# A lower bound from local energies: one N–O π bond and two lone pairs of nitrous acid with its O1–N–O3 angle at 160°

Nitrous acid (HNO₂, SMILES ON=O, with its heavy atoms numbered from the left), with its O1–N–O3 angle set to 160°. It lies in the xy plane. Bond lengths in Å: N–O3 1.19. We keep 6 electrons in 4 atom-centred combinations of RHF/cc-pVDZ orbitals, and freeze the other 18. They are 1 = s(O3), 2 = pz(N), 3 = pz(O3), 4 = p(O3). Only the Coulomb integrals (pp|qq) and the larger exchange integrals (pq|pq) are kept, and the mean field of the others is included in h.

H = Σ h_pq E_pq + ½ Σ (pq|rs) (E_pq E_rs − δ_qr E_ps), where E_pq = a†_p↑ a_q↑ + a†_p↓ a_q↓. It is defined by these rounded integrals, in units of 5 millihartree, with h_pq = h_qp and (pq|rs) = (qp|rs) = (rs|pq). Any others are zero.
h11 = −871, h22 = −459, h33 = −775, h44 = −774, h23 = −36
(11|11) = 174, (11|22) = 68, (11|33) = 149, (11|44) = 149, (22|22) = 146, (22|33) = 78, (22|44) = 77, (33|33) = 159, (33|44) = 142, (44|44) = 157
(13|13) = 26, (14|14) = 25, (34|34) = 8

Proved bounds are rounded outwards, and the gaps between them come from the printed numbers. Means, estimates and other approximate numbers below are rounded one at a time, so a list of them can miss its exact total in the last digit, and one that shows as zero may just be small. The bounds and gains that are used to compare choices come from unrounded coefficients, so a proof with rounded ones can differ from them. Choices that are combined are tuned again together, so their gains do not simply add.

The aim is to bound the lowest energy E with three up and three down electrons from below, using only a guess at the sizes of the ground state's amplitudes.

## A trial state

For an upper bound use a Gutzwiller state ψ. Start from the determinant with these molecular orbitals, given as unnormalized combinations of orbitals 1 to 4:
two electrons in each of (1, 0, 0, 0), (0, 3, 5, 0) and (0, 0, 0, 1)
Expand it in occupations of the original orbitals, and multiply each term by g_p for every doubly occupied p, with g = (1, 0.6, 0.6, 1).
Let z1 be the number of electrons in orbital 1 minus one, m1 its up electrons minus its down electrons, and so on. Summing exactly over the determinants of ψ gives, after rounding,
⟨z⟩ ≈ (1.00, −0.28, 0.28, 1.00)
⟨z²⟩ ≈ (1.00, 0.36, 0.36, 1.00)
The off-diagonal elements of h contribute −62.57 to its energy and the rest of H −2718.43, both rounded up, so E ≤ −2781.00.

## One square for each pair of determinants

Choose any positive number u_I for each determinant I. If H connects I and J by the element t, take the vector v = u_J |I⟩ ± u_I |J⟩, with the sign of t. The nonnegative operator |t| v v†/(u_I u_J) has that same element, and has |t| u_J/u_I and |t| u_I/u_J on its diagonal. Subtracting one of these for every such pair leaves a diagonal operator, with the values
e_I = H_II − Σ_J |H_IJ| u_J/u_I, summed over J ≠ I.
So E is at least the lowest of these local energies, which is Barta's inequality. The off-diagonal elements of H are the h_pq, for an electron that moves between p and q, and the exchange integrals (pq|pq), for two opposite spins that change places or a pair that moves. Measure the local energies from −2731, the lowest H_II, and write a determinant by what each orbital holds.

Taking every u = 1 gives Gershgorin's bound.

The lowest local energies are those of these determinants, and of any with the same sum:
|2↑↓2⟩: 0 − 2·36 = −72
|2↑2↓⟩: 1 − 36 = −35
|2022⟩: 23 − 2·36 = −49
So E ≥ −2731 − 72 = −2803. The mean local energy, weighted by u², is about 69.38.
That mean is the energy of u itself when the signs are ignored, so no choice of u can give a bound above it.

## Improving the guess

Raising u for a determinant raises its own local energy and lowers its neighbours'. So u should grow where the local energy is lowest. Take u to be a product of factors g^f, like a Jastrow factor, where each f is a simple function of the occupations. These are the families to try:
- each orbital's charge: z1, z2, z3, z4
- Gutzwiller factors: z1², z2², z3², z4²
- spins across the strong hops: m2 m3
- charges across the strong hops: z2 z3
- both ends of a strong hop charged: z2² z3²
- other pairs of charges: z1 z3, z1 z4, z2 z4, z3 z4
- other coupled spins: m1 m3, m1 m4, m3 m4
A family is promising if it accounts for much of the variation in the local energy. So each round shows the share of its variance, weighted by u², that a least-squares fit gains from the family. But the bound depends only on the lowest local energies, so a family helps only if it tells those determinants from their neighbours. The last column is the lowest local energy with that family added, when all the g are tuned to make it highest (computed, not proved). We take the best by that column, for up to four rounds. After each choice we tune the g with a preference for values near 1, round them, and then adjust them in steps of 0.01 to raise the bound. That preference, as well as the rounding, can leave the bound below the value in the table.

## Round 1

| family | share of the variance | lowest local energy |
| --- | --- | --- |
| each orbital's charge | 95% | −72.0 |
| Gutzwiller factors | 62% | −61.4 |
| spins across the strong hops | 25% | −61.4 |
| charges across the strong hops | 44% | −61.4 |
| both ends of a strong hop charged | 17% | −61.4 |
| other pairs of charges | 74% | −72.0 |
| other coupled spins | 37% | −72.0 |

Take Gutzwiller factors. Tuning, rounding and adjusting the g gives
u = 0.93^(z2²) · 0.92^(z3²)

The lowest local energies are those of these determinants, and of any with the same sum, where the ratios are shown rounded:
|2↑↓2⟩: 0 − 72·0.8556 ≈ −61.60
|2↑2↓⟩: 1 − 36·1.0109 ≈ −35.39
|2022⟩: 23 − 72·1.1688 ≈ −61.15
So E ≥ −2731 − 61.61 = −2792.61. The mean local energy, weighted by u², is about 63.61.

## Round 2

| family | share of the variance | lowest local energy |
| --- | --- | --- |
| each orbital's charge | 37% | −50.3 |
| spins across the strong hops | 0% | −61.4 |
| charges across the strong hops | 22% | −61.4 |
| both ends of a strong hop charged | 0% | −61.4 |
| other pairs of charges | 31% | −50.3 |
| other coupled spins | 0% | −61.4 |

Take each orbital's charge. Tuning, rounding and adjusting the g gives
u = 0.81^(z2²) · 0.8^(z3²) · 1.85^(z1) · 0.51^(z2) · 0.77^(z3) · 1.4^(z4)

The lowest local energies are those of these determinants, and of any with the same sum, where the ratios are shown rounded:
|2↑↓2⟩: 0 − 36·0.9784 − 36·0.4292 ≈ −50.67
|2022⟩: 23 − 72·1.0221 ≈ −50.59
|2202⟩: 126 − 72·2.330 − 26·0.173 − 8·0.303 ≈ −48.68
So E ≥ −2731 − 50.68 = −2781.68. The mean local energy, weighted by u², is about −30.37.

## Round 3

| family | share of the variance | lowest local energy |
| --- | --- | --- |
| spins across the strong hops | 0% | −50.3 |
| charges across the strong hops | 0% | −50.3 |
| both ends of a strong hop charged | 0% | −50.3 |
| other pairs of charges | 0% | −50.3 |
| other coupled spins | 0% | −50.3 |

None of these beats the previous table's best by more than 2 millihartree, so stop.

## Where the slack is

The bound is about 0.68 below the upper bound. In ψ the squares account for 0.55 of that, and local energies above the lowest for 0.12. Rounding accounts for the remaining 0.01. A perfect u would give about −2781.27 (computed, not proved), which is the lowest energy if every off-diagonal element of H is made negative. The rest of the way to E is the price of ignoring the signs, which can't all be favourable around every loop of moves.

## Result

So −2781.68 ≤ E ≤ −2781.00 is proved for this Hamiltonian. The window is 0.68 wide (about 3.4 millihartree). Diagonalizing in floating point gives E ≈ −2781.25, which isn't part of the proof.

# The same method for 10 electrons in 6 orbitals of the molecule FCO[SiH3] with its F–C bond stretched to 3.15 Å

The molecule CH₅FOSi (SMILES FCO[SiH3]), with its F–C bond stretched from 1.37 to 3.15 Å. Bond lengths in Å: C–O 1.35. We keep 10 electrons in 6 atom-centred combinations of RHF/cc-pVDZ orbitals, and freeze the other 32. They are 1 = sp(O), 2 = p(F), 3 = p(O), 4 = p′(F), 5 = p′′(F), 6 = p(C). Only the Coulomb integrals (pp|qq) and the larger exchange integrals (pq|pq) are kept, and the mean field of the others is included in h. Off-diagonal elements of h that are smaller than 30 millihartree are dropped.

H = Σ h_pq E_pq + ½ Σ (pq|rs) (E_pq E_rs − δ_qr E_ps), where E_pq = a†_p↑ a_q↑ + a†_p↓ a_q↓. It is defined by these rounded integrals, in units of 10 millihartree, with h_pq = h_qp and (pq|rs) = (qp|rs) = (rs|pq). Any others are zero.
h11 = −387, h22 = −460, h33 = −356, h44 = −468, h55 = −468, h66 = −262, h16 = −15, h26 = 3, h36 = −5
(11|11) = 91, (11|22) = 13, (11|33) = 71, (11|44) = 13, (11|55) = 13, (11|66) = 33, (22|22) = 83, (22|33) = 14, (22|44) = 77, (22|55) = 77, (22|66) = 19, (33|33) = 76, (33|44) = 14, (33|55) = 14, (33|66) = 35, (44|44) = 87, (44|55) = 79, (44|66) = 18, (55|55) = 87, (55|66) = 18, (66|66) = 61
(13|13) = 8, (24|24) = 4, (25|25) = 4, (45|45) = 4

The aim is to bound the lowest energy E with five up and five down electrons from below, using only a guess at the sizes of the ground state's amplitudes.

## A trial state

For an upper bound use a Gutzwiller state ψ. Start from the determinant with these molecular orbitals, given as unnormalized combinations of orbitals 1 to 6:
two electrons in each of (50, 2, −1, 0, 0, 11), (0, 25, 0, 0, 0, −2), (0, 1, 50, 0, 0, 6), (0, 0, 0, 1, 0, 0) and (0, 0, 0, 0, 1, 0)
Expand it in occupations of the original orbitals, and multiply each term by g_p for every doubly occupied p, with g = (0.7, 0.05, 0.6, 0.95, 0.95, 0.75).
Summing exactly over the determinants of ψ gives, after rounding,
⟨z⟩ ≈ (0.92, 0.19, 0.97, 1.00, 1.00, −0.08)
⟨z²⟩ ≈ (0.93, 0.19, 0.97, 1.00, 1.00, 0.21)
The off-diagonal elements of h contribute −13.65 to its energy and the rest of H −2359.20, both rounded up, so E ≤ −2372.85.

## One square for each pair of determinants

The off-diagonal elements of H are the h_pq, for an electron that moves between p and q, and the exchange integrals (pq|pq), for two opposite spins that change places or a pair that moves. Measure the local energies from −2366, the lowest H_II, and write a determinant by what each orbital holds.

Taking every u = 1 gives Gershgorin's bound.

The lowest local energies are those of these determinants, and of any with the same sum:
|2↑222↓⟩: 0 − 15 − 2·3 − 5 = −26
|2222↑↓⟩: 1 − 15 − 5 − 3 = −22
|222220⟩: 12 − 2·15 − 2·5 − 2·3 = −34
So E ≥ −2366 − 34 = −2400. The mean local energy, weighted by u², is about 39.81.

## Improving the guess

Take u to be a product of factors g^f, like a Jastrow factor, where each f is a simple function of the occupations. These are the families to try:
- each orbital's charge: z1, z2, z3, z4, z5, z6
- Gutzwiller factors: z1², z2², z3², z4², z5², z6²
- spins across the strong hops: m1 m6, m3 m6
- charges across the strong hops: z1 z6, z3 z6
- both ends of a strong hop charged: z1² z6², z3² z6²
- other pairs of charges: z1 z3, z2 z4, z2 z5, z2 z6, z4 z5, z4 z6
- other coupled spins: m1 m3, m2 m4, m2 m5, m2 m6, m4 m5
The last column is the lowest local energy with that family added, when all the g are tuned to make it highest (computed, not proved).

## Round 1

| family | share of the variance | lowest local energy |
| --- | --- | --- |
| each orbital's charge | 67% | −11.4 |
| Gutzwiller factors | 58% | −11.9 |
| spins across the strong hops | 9% | −26.0 |
| charges across the strong hops | 42% | −19.7 |
| both ends of a strong hop charged | 48% | −26.2 |
| other pairs of charges | 45% | −9.9 |
| other coupled spins | 41% | −32.8 |

Take other pairs of charges. Tuning, rounding and adjusting the g gives
u = 2.86^(z1 z3) · 0.56^(z2 z4) · 1.98^(z2 z5) · 1.34^(z2 z6) · 0.71^(z4 z6)

The lowest local energies are those of these determinants, and of any with the same sum, where the ratios are shown rounded:
|2↑222↓⟩: 0 − 20·0.24825 − 3·1.16544 − 3·0.47786 ≈ −9.89
|222↑2↓⟩: 1 − 20·0.4685 − 3·0.5051 ≈ −9.89
|22↑22↓⟩: 23 − 5·3.0061 − 15·0.9514 − 3·0.6403 − 5·0.3327 ≈ −9.89
So E ≥ −2366 − 9.9 = −2375.9. The mean local energy, weighted by u², is about 74.91.

## Round 2

| family | share of the variance | lowest local energy |
| --- | --- | --- |
| each orbital's charge | 13% | −8.4 |
| Gutzwiller factors | 10% | −7.7 |
| spins across the strong hops | 0% | −9.1 |
| charges across the strong hops | 9% | −9.1 |
| both ends of a strong hop charged | 9% | −8.3 |
| other coupled spins | 13% | −9.0 |

Take Gutzwiller factors. Tuning, rounding and adjusting the g gives
u = 2.04^(z1 z3) · 0.98^(z2 z4) · 1.73^(z2 z5) · 0.92^(z2 z6) · 0.78^(z4 z6) · 1.28^(z1²) · 0.44^(z2²) · 1.62^(z3²) · 0.82^(z6²)

The lowest local energies are those of these determinants, and of any with the same sum, where the ratios are shown rounded:
|2↑222↓⟩: 0 − 15·0.245 − 3·0.852 − 5·0.194 − 3·0.180 ≈ −7.74
|222220⟩: 12 − 30·0.33514 − 6·1.17312 − 10·0.26480 ≈ −7.74
|↑↓2222⟩: 57 − 15·4.083 − 3·1.166 ≈ −7.74
So E ≥ −2366 − 7.75 = −2373.75. The mean local energy, weighted by u², is about 28.78.

## Round 3

| family | share of the variance | lowest local energy |
| --- | --- | --- |
| each orbital's charge | 9% | −7.1 |
| spins across the strong hops | 7% | −7.3 |
| charges across the strong hops | 8% | −7.1 |
| both ends of a strong hop charged | 7% | −7.3 |
| other coupled spins | 9% | −7.1 |

Take each orbital's charge. Tuning, rounding and adjusting the g gives
u = 1.17^(z1 z3) · 0.91^(z2 z4) · 1.09^(z2 z5) · 0.92^(z2 z6) · 0.82^(z4 z6) · 0.96^(z1²) · 0.33^(z2²) · 1.17^(z3²) · 0.84^(z6²) · 1.25^(z1) · 1.09^(z2) · 1.46^(z3) · 0.5^(z6)

The lowest local energies are those of these determinants, and of any with the same sum, where the ratios are shown rounded:
|222↑2↓⟩: 1 − 15·0.2752 − 3·1.0712 − 5·0.1933 ≈ −7.31
|222220⟩: 12 − 30·0.3198 − 6·1.2586 − 10·0.2247 ≈ −7.39
|↑222↓2⟩: 59 − 15·4.431 ≈ −7.47
So E ≥ −2366 − 7.47 = −2373.47. The mean local energy, weighted by u², is about 7.75.

## Round 4

| family | share of the variance | lowest local energy |
| --- | --- | --- |
| spins across the strong hops | 0% | −7.0 |
| charges across the strong hops | 0% | −7.0 |
| both ends of a strong hop charged | 0% | −7.0 |
| other coupled spins | 0% | −7.1 |

None of these beats the previous table's best by more than 2 millihartree, so stop.

## Where the slack is

The bound is about 0.62 below the upper bound. In ψ the squares account for 0.20 of that, and local energies above the lowest for 0.41. Rounding accounts for the remaining 0.01. A perfect u would give about −2372.98 (computed, not proved), which is the lowest energy if every off-diagonal element of H is made negative. The rest of the way to E is the price of ignoring the signs, which can't all be favourable around every loop of moves.

## Result

So −2373.47 ≤ E ≤ −2372.85 is proved for this Hamiltonian. The window is 0.62 wide (about 6.2 millihartree). Diagonalizing in floating point gives E ≈ −2372.96, which isn't part of the proof.

# The same method for 6 electrons in 5 orbitals of the molecule FN=S

The molecule FNS (SMILES FN=S). It lies in the xy plane. Bond lengths in Å: F–N 1.47; N–S 1.50. We keep 6 electrons in 5 atom-centred combinations of RHF/6-31G orbitals, and freeze the other 26. They are 1 = sp(F→N), 2 = sp(N→F), 3 = pz(N), 4 = pz(S), 5 = p(S). Only the Coulomb integrals (pp|qq) and the larger exchange integrals (pq|pq) are kept, and the mean field of the others is included in h. Off-diagonal elements of h that are smaller than 20 millihartree are dropped.

H = Σ h_pq E_pq + ½ Σ (pq|rs) (E_pq E_rs − δ_qr E_ps), where E_pq = a†_p↑ a_q↑ + a†_p↓ a_q↓. It is defined by these rounded integrals, in units of 10 millihartree, with h_pq = h_qp and (pq|rs) = (qp|rs) = (rs|pq). Any others are zero.
h11 = −255, h22 = −268, h33 = −251, h44 = −213, h55 = −213, h12 = −33, h25 = −11, h34 = −13
(11|11) = 104, (11|22) = 47, (11|33) = 38, (11|44) = 22, (11|55) = 22, (22|22) = 84, (22|33) = 69, (22|44) = 29, (22|55) = 30, (33|33) = 73, (33|44) = 30, (33|55) = 29, (44|44) = 49, (44|55) = 43, (55|55) = 49
(23|23) = 5, (45|45) = 3

The aim is to bound the lowest energy E with three up and three down electrons from below, using only a guess at the sizes of the ground state's amplitudes.

## A trial state

For an upper bound use a Gutzwiller state ψ. Start from the determinant with these molecular orbitals, given as unnormalized combinations of orbitals 1 to 5:
two electrons in each of (5, 3, 0, 0, 0), (0, 0, 1, 1, 0) and (−1, 1, 0, 0, 10)
Expand it in occupations of the original orbitals, and multiply each term by g_p for every doubly occupied p, with g = (0.6, 0.9, 0.6, 0.6, 0.6).
Summing exactly over the determinants of ψ gives, after rounding,
⟨z⟩ ≈ (0.24, −0.17, 0.00, 0.00, 0.93)
⟨z²⟩ ≈ (0.40, 0.40, 0.26, 0.26, 0.93)
The off-diagonal elements of h contribute −88.98 to its energy and the rest of H −865.08, both rounded up, so E ≤ −954.06.

## One square for each pair of determinants

The off-diagonal elements of H are the h_pq, for an electron that moves between p and q, and the exchange integrals (pq|pq), for two opposite spins that change places or a pair that moves. Measure the local energies from −889, the lowest H_II, and write a determinant by what each orbital holds.

Taking every u = 1 gives Gershgorin's bound.

The lowest local energies are those of these determinants, and of any with the same sum:
|↑↓↓↑2⟩: 0 − 2·33 − 2·13 − 11 = −103
|↑↓↓2↑⟩: 0 − 2·33 − 2·11 − 13 = −101
|↑↓↑↓2⟩: 5 − 2·33 − 2·13 − 11 − 5 = −103
So E ≥ −889 − 103 = −992. The mean local energy, weighted by u², is about −23.96.

## Improving the guess

Take u to be a product of factors g^f, like a Jastrow factor, where each f is a simple function of the occupations. These are the families to try:
- each orbital's charge: z1, z2, z3, z4, z5
- Gutzwiller factors: z1², z2², z3², z4², z5²
- spins across the strong hops: m1 m2, m2 m5, m3 m4
- charges across the strong hops: z1 z2, z2 z5, z3 z4
- both ends of a strong hop charged: z1² z2², z2² z5², z3² z4²
- other pairs of charges: z1 z3, z2 z3, z2 z4, z3 z5, z4 z5
- other coupled spins: m2 m3, m4 m5
The last column is the lowest local energy with that family added, when all the g are tuned to make it highest (computed, not proved).

## Round 1

| family | share of the variance | lowest local energy |
| --- | --- | --- |
| each orbital's charge | 35% | −100.1 |
| Gutzwiller factors | 25% | −93.0 |
| spins across the strong hops | 23% | −95.8 |
| charges across the strong hops | 13% | −92.5 |
| both ends of a strong hop charged | 12% | −96.8 |
| other pairs of charges | 16% | −103.0 |
| other coupled spins | 0% | −103.0 |

Take charges across the strong hops. Tuning, rounding and adjusting the g gives
u = 1.27^(z1 z2) · 0.8^(z2 z5) · 1.08^(z3 z4)

The lowest local energies are those of these determinants, and of any with the same sum, where the ratios are shown rounded:
|20↑↓2⟩: 21 − 88·1.016 − 26·0.926 ≈ −92.48
|202↑↓⟩: 29 − 77·1.2700 − 16·1.0000 − 5·1.6129 ≈ −92.85
|20202⟩: 33 − 88·1.016 − 26·1.080 − 5·1.204 − 3·0.746 ≈ −92.75
So E ≥ −889 − 92.86 = −981.86. The mean local energy, weighted by u², is about −14.17.

## Round 2

| family | share of the variance | lowest local energy |
| --- | --- | --- |
| each orbital's charge | 22% | −86.3 |
| Gutzwiller factors | 15% | −79.8 |
| spins across the strong hops | 11% | −80.0 |
| both ends of a strong hop charged | 7% | −91.3 |
| other pairs of charges | 18% | −90.0 |
| other coupled spins | 0% | −90.5 |

Take Gutzwiller factors. Tuning, rounding and adjusting the g gives
u = 0.39^(z1 z2) · 0.78^(z2 z5) · 0.75^(z3 z4) · 0.56^(z1²) · 0.56^(z2²) · 0.69^(z3²) · 0.8^(z4²)

The lowest local energies are those of these determinants, and of any with the same sum, where the ratios are shown rounded:
|↑↓↓2↑⟩: 0 − 66·0.804 − 22·0.718 − 13·0.863 ≈ −80.08
|↑↓↑↓2⟩: 5 − 33·1.031 − 33·0.627 − 26·0.736 − 11·0.560 − 5·1.000 ≈ −80.01
|22020⟩: 46 − 22·3.571 − 26·1.359 − 5·2.250 − 3·0.342 ≈ −80.17
So E ≥ −889 − 80.18 = −969.18. The mean local energy, weighted by u², is about −44.06.

## Round 3

| family | share of the variance | lowest local energy |
| --- | --- | --- |
| each orbital's charge | 24% | −75.6 |
| spins across the strong hops | 35% | −78.2 |
| both ends of a strong hop charged | 2% | −78.1 |
| other pairs of charges | 38% | −69.2 |
| other coupled spins | 11% | −79.1 |

Take other pairs of charges. Tuning, rounding and adjusting the g gives
u = 0.27^(z1 z2) · 0.71^(z2 z5) · 0.68^(z3 z4) · 0.45^(z1²) · 0.43^(z2²) · 0.43^(z3²) · 0.94^(z4²) · 1.13^(z5²) · 0.75^(z1 z3) · 0.53^(z2 z3) · 0.81^(z2 z4) · 1.01^(z3 z5) · 0.99^(z4 z5)

The lowest local energies are those of these determinants, and of any with the same sum, where the ratios are shown rounded:
|↑↓↓↑2⟩: 0 − 33·1.009 − 33·0.509 − 13·0.606 − 13·0.583 − 11·0.381 ≈ −69.74
|↑↓↑↓2⟩: 5 − 33·1.009 − 33·0.509 − 13·0.606 − 13·0.583 − 5·1.000 − 11·0.381 ≈ −69.74
|↑202↓⟩: 11 − 33·0.9130 − 26·1.1008 − 11·1.6854 − 5·0.7048 ≈ −69.81
So E ≥ −889 − 69.82 = −958.82. The mean local energy, weighted by u², is about −48.79.

## Round 4

| family | share of the variance | lowest local energy |
| --- | --- | --- |
| each orbital's charge | 1% | −68.9 |
| spins across the strong hops | 59% | −68.1 |
| both ends of a strong hop charged | 1% | −68.1 |
| other coupled spins | 18% | −68.9 |

Take both ends of a strong hop charged. Tuning, rounding and adjusting the g gives
u = 0.31^(z1 z2) · 0.71^(z2 z5) · 0.54^(z3 z4) · 0.4^(z1²) · 0.38^(z2²) · 0.49^(z3²) · 0.98^(z4²) · 1.23^(z5²) · 0.67^(z1 z3) · 0.47^(z2 z3) · 0.8^(z2 z4) · 1.42^(z1² z2²) · 1.02^(z2² z5²) · 0.68^(z3² z4²)

The lowest local energies are those of these determinants, and of any with the same sum, where the ratios are shown rounded:
|↑↓↓↑2⟩: 0 − 33·1.0003 − 33·0.5042 − 26·0.6047 − 11·0.3089 ≈ −68.77
|↑↓↑↓2⟩: 5 − 33·1.0003 − 33·0.5042 − 26·0.6047 − 5·1.0000 − 11·0.3089 ≈ −68.77
|02↑↓2⟩: 78 − 66·1.9832 − 13·0.6896 − 13·0.5302 ≈ −68.75
So E ≥ −889 − 68.77 = −957.77. The mean local energy, weighted by u², is about −49.16.

## Where the slack is

The bound is about 3.71 below the upper bound. In ψ the squares account for 2.22 of that, and local energies above the lowest for 1.48. Rounding accounts for the remaining 0.01. A perfect u would give about −955.01 (computed, not proved), which is the lowest energy if every off-diagonal element of H is made negative. The rest of the way to E is the price of ignoring the signs, which can't all be favourable around every loop of moves.

## Result

So −957.77 ≤ E ≤ −954.06 is proved for this Hamiltonian. The window is 3.71 wide (about 37 millihartree). Diagonalizing in floating point gives E ≈ −954.99, which isn't part of the proof.

# The same method for the π and unpaired electrons of the triplet [C]=C1N=N1 with its C1–C2 bond stretched to 2.25 Å

The triplet C₂N₂ (SMILES [C]=C1N=N1, with its heavy atoms numbered from the left), with its C1–C2 bond stretched from 1.33 to 2.25 Å. It lies in the yz plane. Bond lengths in Å: C2–N3, C2–N4 1.37; N3–N4 1.33. We keep 4 electrons in 5 atom-centred combinations of ROHF/6-31G* orbitals of the triplet, and freeze the other 22. They are 1 = px(C2), 2 = px(N3), 3 = px(N4), 4 = px(C1), 5 = py(C1). Only the Coulomb integrals (pp|qq) and the larger exchange integrals (pq|pq) are kept, and the mean field of the others is included in h. Off-diagonal elements of h that are smaller than 30 millihartree are dropped.

H = Σ h_pq E_pq + ½ Σ (pq|rs) (E_pq E_rs − δ_qr E_ps), where E_pq = a†_p↑ a_q↑ + a†_p↓ a_q↓. It is defined by these rounded integrals, in units of 10 millihartree, with h_pq = h_qp and (pq|rs) = (qp|rs) = (rs|pq). Any others are zero.
h11 = −114, h22 = −122, h33 = −122, h44 = −119, h55 = −120, h12 = −13, h13 = −13, h14 = −4, h23 = −13
(11|11) = 63, (11|22) = 34, (11|33) = 34, (11|44) = 22, (11|55) = 22, (22|22) = 74, (22|33) = 36, (22|44) = 15, (22|55) = 15, (33|33) = 74, (33|44) = 15, (33|55) = 15, (44|44) = 58, (44|55) = 52, (55|55) = 57
(45|45) = 3

The aim is to bound the lowest energy E with three up and one down electron from below, using only a guess at the sizes of the ground state's amplitudes.

## A trial state

For an upper bound use a Gutzwiller state ψ. Start from the determinant with these molecular orbitals, given as unnormalized combinations of orbitals 1 to 5:
two electrons in (3, 5, 5, 0, 0)
one up electron in each of (1, −1, −1, 10, 0) and (0, 0, 0, 0, 1)
Expand it in occupations of the original orbitals, and multiply each term by g_p for every doubly occupied p, with g = (0.8, 0.6, 0.6, 0.9, 1).
Summing exactly over the determinants of ψ gives, after rounding,
⟨z⟩ ≈ (−0.61, −0.19, −0.19, −0.02, 0.00)
⟨z²⟩ ≈ (0.65, 0.36, 0.36, 0.02, 0.00)
The off-diagonal elements of h contribute −47.619 to its energy and the rest of H −323.073, both rounded up, so E ≤ −370.69.

## One square for each pair of determinants

The off-diagonal elements of H are the h_pq, for an electron that moves between p and q, and the exchange integrals (pq|pq), for two opposite spins that change places or a pair that moves. Measure the local energies from −338, the lowest H_II, and write a determinant by what each orbital holds.

Taking every u = 1 gives Gershgorin's bound.

The lowest local energies are those of these determinants, and of any with the same sum:
|0↑↓↑↑⟩: 0 − 4·13 − 4 = −56
|↑↑↓0↑⟩: 16 − 4·13 − 4 = −40
|↓↑↑↑0⟩: 17 − 4·13 − 2·4 = −43
So E ≥ −338 − 56 = −394. The mean local energy, weighted by u², is about −4.70.

## Improving the guess

Take u to be a product of factors g^f, like a Jastrow factor, where each f is a simple function of the occupations. These are the families to try:
- each orbital's charge: z1, z2, z3, z4, z5
- Gutzwiller factors: z1², z2², z3², z4², z5²
- each orbital's spin: m1, m2, m3, m4, m5
- spins across the strong hops: m1 m2, m1 m3, m1 m4, m2 m3
- charges across the strong hops: z1 z2, z1 z3, z1 z4, z2 z3
- both ends of a strong hop charged: z1² z2², z1² z3², z1² z4², z2² z3²
- other pairs of charges: z1 z5, z2 z4, z2 z5, z3 z4, z4 z5
- other coupled spins: m4 m5
The last column is the lowest local energy with that family added, when all the g are tuned to make it highest (computed, not proved).

## Round 1

| family | share of the variance | lowest local energy |
| --- | --- | --- |
| each orbital's charge | 5% | −47.3 |
| Gutzwiller factors | 43% | −36.8 |
| each orbital's spin | 14% | −52.9 |
| spins across the strong hops | 22% | −40.4 |
| charges across the strong hops | 11% | −46.7 |
| both ends of a strong hop charged | 10% | −46.6 |
| other pairs of charges | 40% | −56.0 |
| other coupled spins | 3% | −52.9 |

Take Gutzwiller factors. Tuning, rounding and adjusting the g gives
u = 1.07^(z1²) · 0.78^(z2²) · 0.79^(z3²) · 0.46^(z4²)

The lowest local energies are those of these determinants, and of any with the same sum, where the ratios are shown rounded:
|↓↑↑0↑⟩: 16 − 26·0.845 − 26·0.835 − 4·2.326 ≈ −36.98
|↓0↑↑↑⟩: 20 − 26·0.8453 − 13·1.3718 − 13·1.0128 − 8·0.4922 ≈ −36.92
|020↑↑⟩: 38 − 26·1.623 − 26·1.198 − 4·0.430 ≈ −37.07
So E ≥ −338 − 37.07 = −375.07. The mean local energy, weighted by u², is about −12.63.

## Round 2

| family | share of the variance | lowest local energy |
| --- | --- | --- |
| each orbital's charge | 16% | −34.7 |
| each orbital's spin | 15% | −36.1 |
| spins across the strong hops | 15% | −35.6 |
| charges across the strong hops | 32% | −33.9 |
| both ends of a strong hop charged | 3% | −35.7 |
| other pairs of charges | 30% | −36.8 |
| other coupled spins | 8% | −36.2 |

Take charges across the strong hops. Tuning, rounding and adjusting the g gives
u = 1.05^(z1²) · 0.68^(z2²) · 0.68^(z3²) · 0.29^(z4²) · 1.05^(z1 z2) · 1.05^(z1 z3) · 0.95^(z1 z4) · 0.77^(z2 z3)

The lowest local energies are those of these determinants, and of any with the same sum, where the ratios are shown rounded:
|↓0↑↑↑⟩: 20 − 13·1.544 − 13·1.000 − 13·0.927 − 13·0.499 − 4·0.337 − 4·0.305 ≈ −34.18
|002↑↑⟩: 38 − 26·1.6652 − 26·1.0784 − 4·0.2762 ≈ −34.44
|200↑↑⟩: 71 − 52·2.00535 − 4·0.30450 ≈ −34.50
So E ≥ −338 − 34.5 = −372.5. The mean local energy, weighted by u², is about −14.82.

## Round 3

| family | share of the variance | lowest local energy |
| --- | --- | --- |
| each orbital's charge | 12% | −33.6 |
| each orbital's spin | 17% | −33.3 |
| spins across the strong hops | 18% | −33.3 |
| both ends of a strong hop charged | 0% | −33.7 |
| other pairs of charges | 12% | −33.6 |
| other coupled spins | 8% | −33.4 |

Take each orbital's spin. Tuning, rounding and adjusting the g gives
u = 1.04^(z1²) · 0.65^(z2²) · 0.65^(z3²) · 0.6^(z4²) · 0.97^(z1 z2) · 0.97^(z1 z3) · 1.17^(z1 z4) · 0.7^(z2 z3) · 0.83^(m1) · 0.85^(m2) · 0.85^(m3) · 1.66^(m4)

The lowest local energies are those of these determinants, and of any with the same sum, where the ratios are shown rounded:
|↓0↑↑↑⟩: 20 − 13·1.5624 − 13·1.0000 − 13·0.9430 − 13·0.4911 − 4·0.2749 − 4·0.2587 ≈ −34.09
|↑0↓↑↑⟩: 20 − 13·1.6386 − 13·1.0000 − 13·0.9890 − 13·0.5150 ≈ −33.85
|↑020↑⟩: 54 − 26·1.657 − 13·1.383 − 4·3.467 − 13·1.011 ≈ −34.07
So E ≥ −338 − 34.09 = −372.09. The mean local energy, weighted by u², is about −19.16.

## Round 4

| family | share of the variance | lowest local energy |
| --- | --- | --- |
| each orbital's charge | 15% | −33.3 |
| spins across the strong hops | 0% | −33.0 |
| both ends of a strong hop charged | 1% | −33.1 |
| other pairs of charges | 15% | −33.3 |
| other coupled spins | 0% | −33.3 |

Take spins across the strong hops. Tuning, rounding and adjusting the g gives
u = 1.08^(z1²) · 0.75^(z2²) · 0.75^(z3²) · 0.52^(z4²) · 1.1^(z1 z2) · 1.1^(z1 z3) · 0.93^(z1 z4) · 0.8^(z2 z3) · 0.83^(m1) · 0.77^(m2) · 0.77^(m3) · 1.83^(m4) · 1.12^(m5) · 0.94^(m1 m2) · 0.94^(m1 m3) · 0.91^(m1 m4) · 0.86^(m2 m3)

The lowest local energies are those of these determinants, and of any with the same sum, where the ratios are shown rounded:
|0↑↑20⟩: 10 − 26·0.761 − 4·4.541 − 4·0.729 − 3·0.865 ≈ −33.46
|↓0↑↑↑⟩: 20 − 13·1.5439 − 13·1.0000 − 13·0.9336 − 13·0.4938 − 4·0.2577 − 4·0.2130 ≈ −33.51
|200↑↑⟩: 71 − 26·2.0251 − 26·1.9485 − 4·0.2642 ≈ −33.37
So E ≥ −338 − 33.51 = −371.51. The mean local energy, weighted by u², is about −21.81.

## Where the slack is

The bound is about 0.82 below the upper bound. In ψ the squares account for 0.49 of that, and local energies above the lowest for 0.33. A perfect u would give about −370.93 (computed, not proved), which is the lowest energy if every off-diagonal element of H is made negative. The rest of the way to E is the price of ignoring the signs, which can't all be favourable around every loop of moves.

## Result

So −371.51 ≤ E ≤ −370.69 is proved for this Hamiltonian. The window is 0.82 wide (about 8.2 millihartree). Diagonalizing in floating point gives E ≈ −370.78, which isn't part of the proof.